Certifying the spin gap of a C₉H₉ radical with one triangle in the Pariser–Parr–Pople model

The molecule is C₉H₉, with the SMILES [CH2]C=C(C=C)C=C1C=C1. Its nine carbons, numbered in that order, have one π orbital each, and the nine bonds are 1–2–3–4–5, 6–7–8–9, 3–6 and 7–9. The Hamiltonian is H = −t Σ hᵢⱼ + U Σ nᵢ↑nᵢ↓ + Σ Vᵢⱼ(nᵢ − 1)(nⱼ − 1), where hᵢⱼ = Σσ (c†ᵢσ cⱼσ + h.c.) hops along a bond. Here t = 2.4 eV and U = 11.26 eV. The geometry is idealized as flat, with bonds of 1.4 Å, regular rings, radial bonds from the rings and 120° angles in the chains; 1–2–3–4, 6–3–4–5, 2–3–6–7 and 3–6–7–9 are trans. The last sum has each pair of atoms once. At r Å apart, Vᵢⱼ is Ohno's form U/√(1 + (Ur/14.4)²) rounded to 0.01 eV, which at the shortest distances gives 7.59 eV at 1.40 Å, 5.25 eV at 2.425 Å and 4.81 eV at 2.705 Å.

For nine π electrons in this finite lattice model, E(S) is the lowest energy with total spin S. Which spin lies lowest, and by how much?

Bounds are rounded outwards (lower ones down, upper ones up). Gaps and percentages come from the rounded numbers.

The Hückel levels are −5.454, −4.398, −2.400, −1.424, 0.696, 2.400 (twice), 3.277 and 4.904 eV, so nine free electrons leave an open shell, with one in the orbital at 0.696 eV. Atom by atom, the frontier orbital is (0.46, −0.13, −0.42, −0.13, 0.46, 0.39, 0.31, −0.24, −0.24) at 0.696 eV. The odd ring on atoms 7, 8 and 9 puts the graph outside Lieb's theorem. The table has the first four of the five possible spins.

S | multiplets | free electrons | E(S) ≤ (numerical eigenvector)
1/2 | 8,820 | −26.66 | −18.467
3/2 | 5,760 | −22.83 | −16.022
5/2 | 1,215 | −18.03 | −12.698
7/2 | 80 | −10.36 | −6.876

The trial states suggest Δ = E(3/2) − E(1/2) ≈ 2.445 eV, but a positive lower bound on Δ needs a lower bound on E(3/2) above −18.467 eV. We minimize ⟨H⟩ over moments for which ⟨A†B⟩ is a positive semidefinite matrix, and verify the dual solution in interval arithmetic. The sector enters as ⟨A†Z⟩ = 0 for Z = Σnᵢ − 9 and the total Sᶻ − S and S⁺, which annihilate a multiplet's top state. Rung 0 draws A and B from 1, cᵢσ, nᵢ, nᵢ↑nᵢ↓, cᵢ↑cᵢ↓ and the spins Sᵢ, and each later rung adds a family, all together with adjoints, spin-rotated images and i ↔ j.

rung | added | moments | seconds | E(1/2) ≥ | E(3/2) ≥ | Δ ≥ | Δ ≤
0 | – | 495 and 495 | 0.6 | −25.780 | −22.591 | −4.124 | 9.758
1 | nᵢ↓cᵢ↑ on the 9 atoms | 711 and 711 | 1 | −21.586 | −19.053 | −0.586 | 5.564
2 | c†ᵢσ cⱼσ′ and cᵢσ cⱼσ′ on the 9 bonds | 1855 and 1855 | 11 | −19.044 | −16.563 | 1.904 | 3.022
3 | Sᶻᵢcⱼ↑ + S⁻ᵢcⱼ↓ on the 9 bonds | 2559 and 2559 | 22 | −18.913 | −16.432 | 2.035 | 2.891
4 | nᵢcⱼ↑ on the 9 bonds | 3687 and 3687 | 53 | −18.759 | −16.315 | 2.152 | 2.737

Rung 2 is the first to prove Δ > 0, and the last bracket is 24% as wide as the expected gap. For the other spins, rung 1 without the condition on S⁺ gives E(S) ≥ −15.089 eV for all S ≥ 5/2. So the ground state is a doublet, and these bounds put every other spin at least 2.152 eV higher. The differences of each rung's two lower bounds, 2.533, 2.481, 2.481 and 2.444 eV from rung 1 on, are only estimates. At rung 2, a rotation-invariant mixture with only ⟨S²⟩ ≥ 15/4 has 804 moments and gives E(3/2) ≥ −18.425 eV, a loss of 1.862 eV. Keeping Sᶻ = 3/2 but dropping the condition on S⁺ gives −16.567 eV, a loss of 0.004 eV.

Some uncertified moments at rung 4, beside the trial states', are:

moment | S = 1/2, optimum | S = 1/2, trial | S = 3/2, optimum | S = 3/2, trial
⟨Sᶻ₁⟩ | 0.132 | 0.153 | 0.229 | 0.221
⟨Sᶻ₂⟩ | −0.037 | −0.057 | 0.024 | −0.017
⟨Sᶻ₃⟩ | 0.136 | 0.173 | 0.115 | 0.136
⟨Sᶻ₄⟩ | −0.037 | −0.057 | 0.024 | −0.016
⟨Sᶻ₅⟩ | 0.137 | 0.157 | 0.226 | 0.218
⟨Sᶻ₆⟩ | −0.015 | −0.053 | 0.285 | 0.324
⟨Sᶻ₇⟩ | 0.107 | 0.137 | −0.031 | −0.063
⟨Sᶻ₈⟩ | 0.037 | 0.022 | 0.311 | 0.347
⟨h₁₂⟩ | 1.577 | 1.606 | 1.286 | 1.375
⟨h₂₃⟩ | 0.926 | 0.888 | 1.068 | 1.075
⟨h₃₄⟩ | 0.936 | 0.898 | 1.066 | 1.075
⟨h₃₆⟩ | 1.032 | 0.991 | 0.730 | 0.580
⟨h₄₅⟩ | 1.566 | 1.597 | 1.292 | 1.379
⟨h₆₇⟩ | 1.349 | 1.405 | 1.029 | 1.013
⟨h₇₈⟩ | 0.690 | 0.634 | 1.064 | 1.105
⟨h₇₉⟩ | 0.687 | 0.632 | 1.046 | 1.099
electrons per orbital at −2.400 | 1.919 | 1.916 | 1.827 | 1.863
electrons per orbital at −1.424 | 1.834 | 1.835 | 1.121 | 1.075
electrons per orbital at 0.696 | 0.936 | 0.985 | 0.931 | 0.924
electrons per orbital at 2.400 | 0.098 | 0.067 | 0.549 | 0.568
electrons per orbital at 3.277 | 0.147 | 0.167 | 0.083 | 0.061

For the plain Hubbard model on the same graph, in units of t, the first rungs give these lower bounds on Δ.

model | E(1/2) ≤ | E(3/2) ≤ | difference | rung 1 | rung 2 | rung 3
Hubbard, U = 1t | −9.009 | −7.737 | 1.272 | 1.090 | 1.181 | 1.213
Hubbard, U = 2t | −7.266 | −6.282 | 0.984 | 0.546 | 0.769 | 0.850
Hubbard, U = 4t | −4.883 | −4.284 | 0.599 | −0.172 | 0.214 | 0.395